Si–H stretches of chloro(trichloromethyl)silane with 4 quanta

In chloro(trichloromethyl)silane (SMILES Cl[SiH2]C(Cl)(Cl)Cl), take 2 Si–H bonds that share their Si atom, and no other motion. With Δrᵢ a bond's extension and Morse parameters a = 1.47 Å⁻¹, let xᵢ = aᵢΔrᵢ ∈ ℝ, pᵢ = −i∂/∂xᵢ and yᵢ = 1 − exp(−xᵢ). Masses, angles and B3LYP/def2-SVP force constants, rounded, give in cm⁻¹

H = 37.4(p₁² + p₂²) − 1.02p₁p₂ + 34800(y₁² + y₂²) + 420y₁y₂.

With eigenvalues E₀ ≤ E₁ ≤ … counted by multiplicity, enclose the cluster E₁₀ to E₁₄, in which the bonds share 4 quanta. All claims are about this model, not about experiment.

Bounds, including derived ones and the highest Ritz value, are rounded outwards (lower ones down, upper ones up), and the fraction paid for each cross term is rounded up. Percentages come from the printed numbers.

Uncoupled, the Morse levels are 2281.684(v + ½) − 37.4(v + ½)². In products of those states the cluster's diagonal energies are 10642.7 for |40⟩, |04⟩; 10868.5 for |31⟩, |13⟩; 10943.7 for |22⟩. Moving one quantum gives elements such as ⟨40|H|31⟩ = −15.2 and ⟨31|H|22⟩ = −18.7; for harmonic bonds 1 and 2 with a single quantum it would be −0.51·30.50 + 210/30.50 = −8.7, where 30.50 is √(34800/37.4). The eigenvalues of this block are the usual local-mode estimate, and are not bounds.

To count levels, pay for each cross term out of its two squares (2|ab| ≤ a² + b²). That leaves 0.986 of the pᵢ² terms and 0.993 of the yᵢ² terms, so H is at least a sum of Morse oscillators with levels 2257.712(v + ½) − 36.8764(v + ½)². It gives E₁₀ ≥ 10532.5, which is 109 too low. But it has just 15 states with at most 4 quanta, and the lowest of the others, |05⟩, proves E₁₅ ≥ 12421.5.

That is 1469 above the highest Ritz value in those 15 products, 10952.45, so Temple's inequality, with that Ritz vector's variance, gives E₁₄ ≥ 10949.83. For the other levels it would divide by spacings inside the cluster. Lehmann's method needs only the outer gap: if (H − λ)(H − 12421.5) is negative on a j-dimensional space, then E_(15−j) > λ. The table gives the distance between Lehmann's and Ritz's bounds before rounding (but with their floating-point margins), for three levels and for the widest in the cluster, which is also given relative to the cluster's spread of 310.

quanta in the basis | functions | E₀ | E₁₀ | E₁₄ | widest | widest/spread | time
≤ 4 | 15 | 1.3×10⁻⁵ | 1.2 | 2.6 | 2.6 | 0.84% | 20 ms
≤ 6 | 28 | 2.3×10⁻⁷ | 0.17 | 0.24 | 0.39 | 0.13% | 30 ms
≤ 8 | 45 | 1.5×10⁻⁷ | 0.0030 | 0.0031 | 0.0057 | 0.0018% | 40 ms
≤ 10 | 66 | 1.9×10⁻⁷ | 8.5×10⁻⁵ | 6.2×10⁻⁵ | 9.5×10⁻⁵ | 3.1×10⁻⁵% | 50 ms

The best enclosures are 2262.98779 ≤ E₀ ≤ 2262.98780 and the following. The last column is the Ritz state's weight on products with all quanta in one bond, uncertified.

level | enclosure | block's eigenvalue | which is | weight
E₁₀ | [10641.1677, 10641.1679] | 10641.683 | too high | 1.00
E₁₁ | [10641.2067, 10641.2069] | 10641.723 | too high | 1.00
E₁₂ | [10859.9171, 10859.9173] | 10860.453 | too high | 0.005
E₁₃ | [10869.7520, 10869.7521] | 10870.280 | too high | 0.004
E₁₄ | [10951.5284, 10951.5285] | 10952.043 | too high | 0.0001

The same calculation encloses the lower clusters. The lowest 2 levels of a cluster span [16.498, 16.499] with 1 quantum, [3.8167, 3.8168] with 2, [0.43946, 0.43948] with 3 and [0.03880, 0.03920] with 4. So for these Si–H bonds the span provably shrinks from 1 to 4 quanta.

Gaps and ratios use the printed bounds unless stated. Intermediate decimals and uncertified values are each rounded from full precision.